Relaxation rate of a kinetically constrained three-state chain

In equilibrium the sites of an infinite chain independently hold 0, 1 or 2, with probabilities 1/6, 1/2 and 1/3. Site i is redrawn at rate 1 in the surroundings 0·0, 0·1, 1·0, 1·1, 1·2, 2·1, 2·2 (the dot is site i), and is frozen otherwise. Bound the generator's gap Δ.

All bounds are rounded outwards (lower ones down, upper ones up). The percentage width comes from the printed bounds.

Minus the generator is H = Σhᵢ, where hᵢ = g(1 − average over site i), and the rate g depends on the context, which is written with a dot for that site. A site with 1 on its right is always mobile, so that string can spread to free any site, and only constants are invariant.

On 2 free sites (in parentheses) between fixed ones, the slowest blocks of H are
0(00,01,02,10,11,12,20,21)0: [[10,−3,−2,−3,0,0,−2,0], [−1,8,−2,0,−3,0,0,−2], [−1,−3,4,0,0,0,0,0], [−1,0,0,8,−3,−2,−2,0], [0,−1,0,−1,6,−2,0,−2], [0,0,0,−1,−3,4,0,0], [−1,0,0,−3,0,0,4,0], [0,−1,0,0,−3,0,0,4]]/6, characteristic polynomial x(3x − 2)(3x − 4)(x − 2)(3x² − 6x + 2)², eigenvalues 0, (3 − √3)/3 (×2), 2/3, 4/3, (3 + √3)/3 (×2), …
0(00,01,02,10,11,12,20,21,22)1 (and 1 more with this spectrum): [[10,−3,−2,−3,0,0,−2,0,0], [−1,8,−2,0,−3,0,0,−2,0], [−1,−3,4,0,0,0,0,0,0], [−1,0,0,8,−3,−2,−2,0,0], [0,−1,0,−1,6,−2,0,−2,0], [0,0,0,−1,−3,4,0,0,0], [−1,0,0,−3,0,0,9,−3,−2], [0,−1,0,0,−3,0,−1,7,−2], [0,0,0,0,0,0,−1,−3,4]]/6, characteristic polynomial x(x − 1)²(x − 2)²(3x² − 6x + 2)², eigenvalues 0, (3 − √3)/3 (×2), 1 (×2), (3 + √3)/3 (×2), 2 (×2)

A short certificate, checked exactly, is M = 0.25{h₁,h₂} + 0.52{h₂,h₃} + 0.23{h₃,h₄} + 0.5{h₁,h₃} + 0.5{h₂,h₄} + {h₁,h₄} + ΣᵢΣ_P aᵢ(P) Pᵢ ≥ 0, where h = ΣP, with one projector P for each context:
context | a₁, a₂, a₃, a₄ | 1 − Σa
0·0 | 0.1, 0.35, 0.35, 0.1 | 0.1
0·1 | 0.1, 0.38, 0.35, 0.07 | 0.1
1·0 | 0.1, 0.33, 0.38, 0.09 | 0.1
1·1 | 0, 0.4, 0.4, 0.1 | 0.1
1·2 | 0.15, 0.35, 0.3, 0.1 | 0.1
2·1 | 0.09, 0.31, 0.4, 0.1 | 0.1
2·2 | 0.14, 0.3, 0.3, 0.16 | 0.1
The anticommutators have total weight 1 at each distance up to 3, as in H², and farther terms commute and have products ≥ 0. So the translates of M add up to at most H² − 0.1H, and Δ ≥ 0.1.

Upper bounds. A test function Σₓe^(ikx)uₓ gives Δ ≤ f/S, its Dirichlet form over its variance, per site. Below, [w] is 1 where the string w occurs and 0 elsewhere. For u = [0] at k = 0, f sums probability × rate × |change|² over one direction of each move that contributes: 0(1→0)0 1/72 × 1/6 × 1; 0(1→0)1 1/24 × 1/6 × 1; 0(2→0)0 1/108 × 1/6 × 1; 0(2→0)1 1/36 × 1/6 × 1; 1(1→0) 1/4 × 1/6 × 1; 1(2→0) 1/6 × 1/6 × 1; 2(1→0)1 1/12 × 1/6 × 1; 2(1→0)2 1/18 × 1/6 × 1; 2(2→0)1 1/18 × 1/6 × 1; 2(2→0)2 1/27 × 1/6 × 1. S is the Fourier sum of the covariances at all distances. The best few distinct bounds from each length of string, with k the best multiple of π/2 or π/3 for each u:
u | mean | covariance at distance 0, 1, … | k | S | f | Δ ≤
[0] | 1/6 | 5/36 | 0 | 5/36 | 10/81 | 8/9
[00] | 1/36 | 35/1296, 5/1296 | 0 | 5/144 | 25/648 | 10/9
[02] | 1/18 | 17/324, −1/324 | π | 19/324 | 41/648 | 41/38
[002] | 1/108 | 107/11664, −1/11664, −1/11664 | π | 107/11664 | 53/5832 | 106/107
[022] | 1/54 | 53/2916, −1/2916, −1/2916 | π | 53/2916 | 131/5832 | 131/106
Optimizing u on 1, 2, 3, 4, 5 sites (2, 6, 18, 54, 162 parameters, 0.2 s) gives Δ ≤ 8/9, 0.794, 0.602, 0.495, 0.446 at k = 0, 0, 23π/48, π, π.

Lower bounds. Let εₘ be the least nonzero level of m consecutive terms with the worst fixed boundary. Terms more than 1 apart commute, so their products are ≥ 0, and ‖h‖ ≤ 1. Squaring the block and adding its translates, as Knabe did, then gives Δ ≥ (mεₘ − 1)/(m − 1). Gosset and Mozgunov's weights j(m + 1 − j) on the terms give (35/32)(ε₅ − 1/7) at m = 5. More flexibly, a semidefinite program makes Σᵢⱼhᵢhⱼ/(m − |i − j|) − γΣhᵢ/m + Y⊗1 − 1⊗Y ≥ 0 on the block, where Y acts on the excited states of m − 1 terms, within each class of strings that they connect. Over all translates Y cancels and only distant products are missing, so H² ≥ γH and Δ ≥ γ.
m | largest matrix | εₘ ≥ | that boundary | Knabe | Gosset–Mozgunov | unknowns in Y | γ | seconds
2 | 9 | 0.4226 | 0…0 | none | none | 21 | fails (≈ −0.083) | 0.03
3 | 27 | 0.2610 | 0…2 | none | none | 292 | 0.124 | 0.2
4 | 81 | 0.2361 | 2…2 | none | 0.0429 | 3057 | 0.164 | 8
5 | 243 | 0.2185 | 2…2 | 0.0231 | 0.0827 | – | not run | 0.3

What mattered at m = 3. Each version of that inequality is limited by a worst block state (uncertified), whose products at distance 0, 1, … add up to about the best γ, in units of its energy. With Y = 0 it has 24.5, 51.0, 24.5% of its energy on successive terms (averaged over degenerate states), whereas Y forces equal shares.
version | % of its energy in the leading contexts | products by distance | γ
Y = 0 | 0·1: 26, 1·0: 26, 2·2: 20, 0·0: 17, the rest: 11 | 1.000, −1.112, 0.020 | none
no products beyond distance 1 | 0·1: 25, 1·0: 25, 0·0: 16, 2·2: 15, the rest: 19 | 1.000, −1.007 | none
full | 0·1: 23, 1·0: 23, 1·2: 13, 2·1: 13, the rest: 28 | 1.000, −0.895, 0.020 | 0.124

So 0.164 ≤ Δ ≤ 0.446, a width of 63% of the upper bound.